Five particles with a power-law potential in one dimension: the lowest level of each permutation symmetry

Five particles of equal mass move in the one-dimensional continuum at zero total momentum, with H = Σpᵢ²/2m + Σv(rᵢⱼ) over 10 pairs and v(r) = r^(5/2). Units are ħ = m = 1. Functions of their positions are sorted by Young diagrams, from the symmetric [5] to the antisymmetric [1,1,1,1,1]. Bound the bottom E of the spectrum for each diagram. Which orderings follow?

Bounds and ranges are rounded outwards (lower ends down, upper ends up). Gaps come from the printed numbers.

Pairs. At zero total momentum H is the sum over pairs of ap² + v with a = 2/5 (Hall–Post), so an even pair is above that operator's lowest even level, and an odd pair above its lowest odd one. These are at least 0.606 and 1.948. On average, even pairs outnumber odd ones by the diagram's content, Σ(column − row).
Stars. H is also half the sum, over each choice of a central particle, of the others moving independently around it in ap² + v with a = 1/4 (Lévy-Leblond). They must fill its levels as if each column of the diagram were one kind of fermion. Let Fₙ be the sum of the lowest n, and F′ₙ the same for particles that must vanish at the centre, which see each odd level twice. A column of length n then contributes [(5 − n)Fₙ + nF′ₙ₋₁]/2. The lowest states are at or above 0.466, 1.500, 2.651, 3.848 and 5.088.
diagram | content | even, odd pairs | pairs: E ≥ | star sum | stars: E ≥
[5] | 10 | 10, 0 | 6.06 | 10 F₁ | 4.66
[4,1] | 5 | 7.5, 2.5 | 9.41 | 1.5 F₂ + F′₁ + 6 F₁ | 7.24
[3,2] | 2 | 6, 4 | 11.42 | 3 F₂ + 2 F′₁ + 2 F₁ | 9.83
[3,1,1] | 0 | 5, 5 | 12.77 | F₃ + 1.5 F′₂ + 4 F₁ | 10.98
[2,2,1] | −2 | 4, 6 | 14.11 | F₃ + 1.5 F′₂ + 1.5 F₂ + F′₁ | 13.56
[2,1,1,1] | −5 | 2.5, 7.5 | 16.12 | 0.5 F₄ + 2 F′₃ + 2 F₁ | 18.86
[1,1,1,1,1] | −10 | 0, 10 | 19.48 | 2.5 F′₄ | 26.74
Stars beat pairs for [2,1,1,1] and [1,1,1,1,1].

Upper bounds come from one determinant for each column, a product that has exactly that symmetry because the columns fill nested sets of oscillator orbitals, the lowest being exp(−r²/2s). With Q quanta, their internal kinetic energy is (Q + 2)/2s, and their potential energy is a sum of Talmi integrals Iₖ, the means of v in the densities r²ᵏ exp(−r²/2s). As v is convex in r², any tangent α + λr² lies below it, and that solvable problem bounds E from the same side (envelope theory). The gap to the best lower bound is relative to the trial state's kinetic energy.
diagram | Q | ⟨V⟩ | s | E ≤ | envelope: E ≥ | gap
[5] | 0 | 10I₀ | 0.296 | 6.08 | 5.53 | 0.59%
[4,1] | 1 | (15/2)I₀ + (5/2)I₁ | 0.286 | 9.44 | 8.67 | 0.57%
[3,2] | 2 | (23/4)I₀ + (7/2)I₁ + (3/4)I₂ | 0.28 | 12.88 | 11.94 | 13%
[3,1,1] | 3 | (19/4)I₀ + (39/8)I₁ − (3/2)I₂ + (15/8)I₃ | 0.272 | 16.52 | 15.30 | 13%
[2,2,1] | 4 | (57/16)I₀ + (91/16)I₁ − (33/16)I₂ + (45/16)I₃ | 0.269 | 20.07 | 18.74 | 12%
[2,1,1,1] | 6 | (35/16)I₀ + (535/64)I₁ − (75/8)I₂ + (475/32)I₃ − (175/16)I₄ + (315/64)I₅ | 0.261 | 27.63 | 25.80 | 12%
[1,1,1,1,1] | 10 | a sum up to I₇ | 0.251 | 43.05 | 40.49 | 11%

What follows. The bounds order 21 of the 21 pairs of diagrams, through chains of these steps: [5] is below [4,1]; [4,1] is below [3,2]; [3,2] is below [3,1,1]; [3,1,1] is below [2,2,1]; [2,2,1] is below [2,1,1,1]; [2,1,1,1] is below [1,1,1,1,1]. The step from [5] to [4,1] costs between 3.330 and 3.380.